Squares of differential operators for a quartic dispersion

(a) On the line, with p = −i d/dx, let H = p⁴ + (1/2)x⁴ + 2x². Enclose E₀, the infimum of ⟨H⟩.
(b) As in (a), with H = p⁴ + (1/2)x⁴ + 4x².

Bounds are rounded outwards (lower ones down, upper ones up). Gaps and percentages come from the rounded numbers as printed.

(a) H is real, so take ψ real. Products are reduced by parts: ∫fψψ′ = −½∫f′ψ², ∫fψ′ψ″ = −½∫f′ψ′² and ∫fψψ″ = ∫(½f″ψ² − fψ′²).

The squares
  ‖ψ″ + (3/5)ψ‖² = ⟨p⁴ − (6/5)p² + 9/25⟩
  (1/2)‖x²ψ − (1/5)ψ‖² = ⟨(1/2)x⁴ − (1/5)x² + 1/50⟩
  (6/5)‖ψ′ + (4/3)xψ‖² = ⟨(6/5)p² + (32/15)x² − 8/5⟩
  (1/15)‖xψ‖² = ⟨(1/15)x²⟩
add up to ⟨H − 61/50⟩, so E₀ ≥ 61/50 = 1.22.

Mixing xψ′ into the squares does better:
  ‖ψ″ + (7/10)x²ψ + (7/6)xψ′ + (5/6)ψ‖² = ⟨p⁴ − (7/180)px²p − (17/6)p² + (49/100)x⁴ − (77/60)x² + 101/90⟩
  (1/100)‖x²ψ + (5/3)xψ′ − (5/3)ψ‖² = ⟨(1/36)px²p + (1/100)x⁴ − (1/12)x² + 1/18⟩
  (1/90)‖xψ′ + 2ψ‖² = ⟨(1/90)px²p + 1/45⟩
  (17/6)‖ψ′ + (92/85)xψ‖² = ⟨(17/6)p² + (4232/1275)x² − 46/15⟩
  (121/2550)‖xψ‖² = ⟨(121/2550)x²⟩
These add up to ⟨H − 28/15⟩, so E₀ ≥ 28/15 > 1.866.

The state e^(−x²/2) has ⟨p⁴⟩ = 3/4, ⟨x⁴⟩ = 3/4 and ⟨x²⟩ = 1/2, so E₀ ≤ 3/4 + 3/8 + 1 = 17/8 = 2.125.

The state (1 − x²/6)e^(−x²/3) has ⟨p⁴⟩ = 131/153, ⟨x⁴⟩ = 171/272 and ⟨x²⟩ = 31/68, so E₀ ≤ 131/153 + 171/544 + 31/34 = 10195/4896 < 2.083.

So 1.866 ≤ E₀ ≤ 2.083, a gap of 11% of the height above the least value of H's Weyl symbol (2.05). Numerically (uncertified) E₀ ≈ 2.0482. On the same scale the lower bounds 1.220 and 1.866 miss it by 40% and 8.9%, and the upper bounds 2.125 and 2.083 by 3.7% and 1.7%.

(b) The squares
  ‖ψ″ + (4/5)ψ‖² = ⟨p⁴ − (8/5)p² + 16/25⟩
  (1/2)‖x²ψ − (2/5)ψ‖² = ⟨(1/2)x⁴ − (2/5)x² + 2/25⟩
  (8/5)‖ψ′ + (13/8)xψ‖² = ⟨(8/5)p² + (169/40)x² − 13/5⟩
  (7/40)‖xψ‖² = ⟨(7/40)x²⟩
add up to ⟨H − 47/25⟩, so E₀ ≥ 47/25 = 1.88.

Mixing xψ′ into the squares does better:
  ‖ψ″ + (7/10)x²ψ + (7/6)xψ′ + (29/30)ψ‖² = ⟨p⁴ − (7/180)px²p − (31/10)p² + (49/100)x⁴ − (329/300)x² + 181/150⟩
  (1/100)‖x²ψ + (5/3)xψ′ − ψ‖² = ⟨(1/36)px²p + (1/100)x⁴ − (7/100)x² + 2/75⟩
  (1/90)‖xψ′ + 2ψ‖² = ⟨(1/90)px²p + 1/45⟩
  (31/10)‖ψ′ + (40/31)xψ‖² = ⟨(31/10)p² + (160/31)x² − 4⟩
  (1/186)‖xψ‖² = ⟨(1/186)x²⟩
These add up to ⟨H − 247/90⟩, so E₀ ≥ 247/90 > 2.744.

The state e^(−2x²/3) has ⟨p⁴⟩ = 4/3, ⟨x⁴⟩ = 27/64 and ⟨x²⟩ = 3/8, so E₀ ≤ 4/3 + 27/128 + 3/2 = 1169/384 < 3.045.

The state (1 − x²/6)e^(−5x²/12) has ⟨p⁴⟩ = 4475/3984, ⟨x⁴⟩ = 189/415 and ⟨x²⟩ = 33/83, so E₀ ≤ 4475/3984 + 189/830 + 132/83 = 58591/19920 < 2.942.

So 2.744 ≤ E₀ ≤ 2.942, a gap of 6.8% of the height above the least value of H's Weyl symbol (2.93). Numerically (uncertified) E₀ ≈ 2.9269. On the same scale the lower bounds 1.880 and 2.744 miss it by 36% and 6.2%, and the upper bounds 3.045 and 2.942 by 4.0% and 0.52%.